The Ising ferromagnet in a field on the bisected hexagonal lattice, from its Lee–Yang zeros

The infinite bisected hexagonal lattice has sites A to F in each cell (r₁,r₂). The bonds are A–B, A–C, A–E, A–E(0,−1), A–E(1,−1), A–F(0,−1), B–D(−1,0), B–E, B–E(0,−1), C–D, C–E, C–E(1,−1), D–E, D–E(1,0), D–E(1,−1), D–F, E–F, E–F(−1,0) and their translates, where a bare letter means cell 0. Relative to all spins up, each bond of unlike spins has weight u = e^(−2βJ) = 2/3, and each down spin z = e^(−2βh) = 1/2. Bound p = lim (ln Z)/N per site.

Bounds are rounded outwards (lower ones down, upper ones up), and the table's gaps come from the printed numbers.

By Lee and Yang all zeros lie at z = e^(iθ), so p is the mean of g(x) = ½ ln(1/4 + (1/2)x) over x = 2 − 2cos θ in [0, 4], and g's derivatives alternate in sign. The cluster expansion p = Σ bₖzᵏ gives cₖ = ⟨cos kθ⟩ = −k bₖ, and then ⟨x⟩ = 2 − 2c₁, ⟨x²⟩ = 6 − 8c₁ + 2c₂, and so on.

A cell has three sites of coordination 4, two sites of coordination 6 and one site of coordination 12, 18 bonds, twelve triangles and 21 four-rings. Expanding the density of down spins on Weitz's tree of self-avoiding walks gives, per cell of six sites:
6b₁ = 3u⁴ + 2u⁶ + u¹², so c₁ ≈ −0.1293
6b₂ = (9/2)u⁸ − 6u¹⁰ − u¹² + 6u¹⁴ − 6u¹⁸ − (1/2)u²⁴, so c₂ ≈ −0.02676
6b₃ = 6u¹⁰ − 14u¹² + 36u¹⁶ − (16/3)u¹⁸ − 60u²⁰ + 18u²² + 24u²⁴ − 6u²⁶ − 9u²⁸ + 12u³⁰ + (1/3)u³⁶, so c₃ ≈ −0.01647
6b₄ = 2u¹² − 6u¹⁴ − (63/4)u¹⁶ + 144u¹⁸ − 87u²⁰ − 312u²² + (383/2)u²⁴ + 324u²⁶ − 228u²⁸ − 176u³⁰ + 216u³² + 54u³⁴ − 112u³⁶ + 24u⁴⁰ − 20u⁴² − (1/4)u⁴⁸, so c₄ ≈ −0.01153
6b₅ = 12u¹⁶ − 44u¹⁸ + (1863/5)u²⁰ − 420u²² − 1156u²⁴ + 1338u²⁶ + 2067u²⁸ − (13748/5)u³⁰ − 1572u³² + 3108u³⁴ + 921u³⁶ − 2784u³⁸ + 180u⁴⁰ + 1170u⁴² − 327u⁴⁴ − 468u⁴⁶ + 356u⁴⁸ + 12u⁵⁰ − 45u⁵² + 30u⁵⁴ + (1/5)u⁶⁰, so c₅ ≈ −0.01704
The next cₖ are about −0.0146, −0.0120.

For k = 0, 1, …, the moments mₖ = ⟨xᵏ⟩ begin 1, then about 2.25863, 6.98098, 23.5912, 83.2248, 301.174. The means of (4 − x)xᵏ begin about 1.74137, 2.05353, 4.33275, 11.1400, 31.7252. These means, and the rules and series below, use the unrounded cₖ.

A Gauss, Radau or Lobatto rule replaces the spectrum by a few weighted nodes with the same moments up to order K, fixing none, one or both ends of x's range as nodes. The others are the roots of a polynomial that is orthogonal under the weight which vanishes at those ends. The rule integrates a Hermite interpolant of g, whose remainder has one sign, so rules with a node at 0 give lower bounds and the others upper bounds.
K = 1: Lobatto gives 0.4353 g(0) + 0.5647 g(4) ≈ −0.302 + 0.229, so p ≥ −0.073.
   Gauss gives g(2.259), so p ≤ 0.161.
K = 2: Radau gives 0.2692 g(0) + 0.7308 g(3.091) ≈ −0.187 + 0.214, so p ≥ 0.027.
   Radau gives 0.6173 g(1.179) + 0.3827 g(4) ≈ −0.0540 + 0.1552, so p ≤ 0.102.
K = 3: Lobatto gives 0.19202 g(0) + 0.51494 g(2.110) + 0.29304 g(4) ≈ −0.1331 + 0.0685 + 0.1188, so p ≥ 0.054.
   Gauss, from the roots of x² − 4.16248x + 2.42052, gives 0.4358 g(0.6988) + 0.56416 g(3.4636) ≈ −0.1115 + 0.1929, so p ≤ 0.082.
K = 4: Radau, from the roots of x² − 5.118x + 5.373, gives 0.1480 g(0) + 0.3899 g(1.475) + 0.4621 g(3.643) ≈ −0.103 − 0.002 + 0.168, so p ≥ 0.063.
   Radau, from the roots of x² − 3.1555x + 1.2330, gives 0.3331 g(0.4569) + 0.43117 g(2.6986) + 0.23572 g(4) ≈ −0.12278 + 0.10123 + 0.09558, so p ≤ 0.075.

Gaps are relative to the last row's midpoint, p ≈ 0.0690.
K | p ≥ | p ≤ | gap/p
5 | 0.0666 | 0.0712 | 6.7%
6 | 0.0680 | 0.0700 | 2.9%
7 | 0.06860 | 0.06943 | 1.2%
These rules and 7 exact moments took 3 s. Up to K = 1 the lower rules don't beat the trivial p ≥ 0. The cluster expansion begins with about 0.06466 + 0.003345 + 0.0006861 + 0.0001802 ≈ 0.06887. Over a range of z, until the bounds grow wide, K = 7 gives:
z | p ≥ | p ≤
1/10 | 0.013071 | 0.013072
1/4 | 0.033264 | 0.033268
1/2 | 0.06860 | 0.06943
3/4 | 0.098 | 0.118

The magnetization is M = ⟨(3/4)/(1/4 + (1/2)x)⟩. That function's derivatives have the opposite signs, so the K = 7 rules swap sides and give 0.843 ≤ M ≤ 0.857. Using only |cₖ| ≤ 1 beyond order 7 would leave a gap of 0.0018 in p, 2.2 times the one in the row K = 7.